Bottom of the lowest band, from local energies, in a body-centred cubic lattice with space group I4̄3d

A particle in the infinite continuum has H = −∇² + V, where

V = 12 C₁
C₁ = cos 3x cos 2y sin z − sin 3x cos y cos 2z + cyclic

Lengths are in units of a/2π and energies of (2πħ/a)²/2m, for a cube of side a. Reciprocal vectors G = (h, j, l) have integer entries with h + j + l even, and |G|² = h² + j² + l². Bound the least energy E₀, which is measured from V's mean. “+ cyclic” adds the two images, under x → y → z → x, of all the terms before it in its sum.

Bounds and percentage ranges are rounded outwards (lower limits down, upper ones up). Percentages come from the printed numbers.

Term by term V ≥ −(12×6) = −72, and subdividing the cell proves V ≥ v = −26.2. To improve on E₀ ≥ −26.2, write H = (∇ + ∇S)†·(∇ + ∇S) + ε, with S real and periodic. Here ε = V + ∇²S − |∇S|² is the local energy of exp(−S). The first term is nonnegative and annihilates exp(−S), so min ε ≤ E₀ ≤ max ε (Barta).

Build S from C₁. Each symmetrized wave C below has −∇²C = tC, so its coefficient in ∇Cᵢ·∇Cⱼ is that in CᵢCⱼ times (tᵢ + tⱼ − t)/2.

wave | t | size at most
C₁ | 14 | 6
C₂ = sin 2x cos y sin z + cyclic | 6 | 3
C₃ = cos(2x + 2y) + cos(2x − 2y) + cyclic | 8 | 6
C₄ = sin 3x sin 2y cos z − cos 3x sin y sin 2z + cyclic | 14 | 6
C₅ = cos 4x + cos 4y + cos 4z | 16 | 3
C₆ = cos 4x cos 2y − cos 4x cos 2z + cyclic | 20 | 6
C₇ = cos 4x cos 2y cos 2z + cyclic | 24 | 3
C₈ = sin 4x cos 3y sin z + sin 4x cos y sin 3z + cyclic | 26 | 6
C₉ = cos(4x + 4y) + cos(4x − 4y) + cyclic | 32 | 6
C₁₀ = sin 6x cos y sin z + cyclic | 38 | 3
C₁₁ = cos 5x sin 3y sin 2z − sin 5x sin 2y cos 3z + cyclic | 38 | 6
C₁₂ = cos 6x cos 2y + cos 6x cos 2z + cyclic | 40 | 6
C₁₃ = sin 5x sin 4y cos z − cos 5x sin y sin 4z + cyclic | 42 | 6
C₁₄ = sin 6x cos 3y sin z − sin 6x cos y sin 3z + cyclic | 46 | 6
C₁₅ = cos 4x cos 4y cos 4z | 48 | 1
C₁₆ = sin 5x sin 4y cos 3z + cos 5x sin 3y sin 4z + cyclic | 50 | 6
C₁₇ = cos 6x cos 4y − cos 6x cos 4z + cyclic | 52 | 6
C₁₈ = sin 6x cos 3y sin 3z + cyclic | 54 | 3
C₁₉ = cos 5x sin 5y sin 2z + cyclic | 54 | 3
C₂₀ = cos 6x cos 4y cos 2z + cos 6x cos 2y cos 4z + cyclic | 56 | 6

C₁² = 3/4 + (1/4) C₂ − (1/8) C₃ − (1/4) C₄ + (1/4) C₅ + (1/8) C₆ − (1/4) C₇ + (1/4) C₈ + (1/8) C₉ + (1/4) C₁₀ − (1/4) C₁₁ − (1/8) C₁₂ + (1/4) C₁₃ + (1/4) C₁₄ + (3/4) C₁₅ + (1/4) C₁₆ + (1/8) C₁₇ − (1/4) C₁₈ − (1/4) C₁₉ − (1/8) C₂₀, so |∇C₁|² = 21/2 + (11/4) C₂ − (5/4) C₃ − (7/4) C₄ + (3/2) C₅ + (1/2) C₆ − (1/2) C₇ + (1/4) C₈ − (1/4) C₉ − (5/4) C₁₀ + (5/4) C₁₁ + (3/4) C₁₂ − (7/4) C₁₃ − (9/4) C₁₄ − (15/2) C₁₅ − (11/4) C₁₆ − (3/2) C₁₇ + (13/4) C₁₈ + (13/4) C₁₉ + (7/4) C₂₀

For S = s₁C₁, ε has mean −10.5 s₁², and its terms include C₁ times 12 − 14 s₁.

The coefficient 6/7 would make ∇²S cancel V. Tuned for a term-by-term estimate, S = 0.28 C₁ gives
ε = −0.8232 + 8.08 C₁ − 0.2156 C₂ + 0.098 C₃ + 0.1372 C₄ − 0.1176 C₅ − 0.0392 C₆ + 0.0392 C₇ − 0.0196 C₈ + 0.0196 C₉ + 0.098 C₁₀ − 0.098 C₁₁ − 0.0588 C₁₂ + 0.1372 C₁₃ + 0.1764 C₁₄ + 0.588 C₁₅ + 0.2156 C₁₆ + 0.1176 C₁₇ − 0.2548 C₁₈ − 0.2548 C₁₉ − 0.1372 C₂₀.
The waves add up to at most 59.535 in size, so E₀ ≥ −60.36, which is no better than v.

Tuned for the true minimum, S = 0.51 C₁ gives
ε = −2.73105 + 4.86 C₁ − 0.715275 C₂ + 0.325125 C₃ + 0.455175 C₄ − 0.39015 C₅ − 0.13005 C₆ + 0.13005 C₇ − 0.065025 C₈ + 0.065025 C₉ + 0.325125 C₁₀ − 0.325125 C₁₁ − 0.195075 C₁₂ + 0.455175 C₁₃ + 0.585225 C₁₄ + 1.95075 C₁₅ + 0.715275 C₁₆ + 0.39015 C₁₇ − 0.845325 C₁₈ − 0.845325 C₁₉ − 0.455175 C₂₀.
At (0, 0, 3π/2), ε ≈ −10.76, and subdivision proves −11.77 ≤ ε ≤ 10.6 everywhere.

Since min ε is concave in S, it can be maximized numerically, and then proved by subdivision. The listed waves join S in order of their terms' sizes in the last ε above. The shortfall is measured from the upper end of −7.27 ≤ E₀ ≤ −7.26, which Ritz's method and a Schur complement give in 512 fully symmetric functions (the ground state is positive, so it has that symmetry).

waves in S | rounded coefficient of C₁ | E₀ ≥ | relative shortfall | time
C₁ | 0.51 | −11.77 | 62% | 0.5 s
+ C₁₄, C₁₆ | 0.52 | −11.43 | 57% | 0.8 s
+ C₄, C₁₃, C₂₀ | 0.60 | −10.42 | 44% | 0.9 s
+ C₂, C₃, C₁₇, C₁₈, C₁₉ | 0.63 | −10.00 | 38% | 0.9 s
+ C₅, C₆, C₇, C₈, C₉, C₁₀, C₁₁, C₁₂, C₁₅ | 0.62 | −9.06 | 25% | 1.5 s

The dual of the first row minimizes the energy over densities subject only to the uncertainty relation ⟨−∇²⟩ ≥ 49 ⟨C₁⟩²/⟨21/2 + (11/4) C₂ − (5/4) C₃ − (7/4) C₄ + (3/2) C₅ + (1/2) C₆ − (1/2) C₇ + (1/4) C₈ − (1/4) C₉ − (5/4) C₁₀ + (5/4) C₁₁ + (3/4) C₁₂ − (7/4) C₁₃ − (9/4) C₁₄ − (15/2) C₁₅ − (11/4) C₁₆ − (3/2) C₁₇ + (13/4) C₁₈ + (13/4) C₁₉ + (7/4) C₂₀⟩. These means are uncertified:

mean of | relaxed density | ground state
C₁ | −1.4 | −1.1
−∇² | 4.9 | 6.3

Second-order perturbation theory gives −12²×(3/4)/14 ≈ −7.714, which is provably too low, by 6.1% to 6.3% of |E₀|.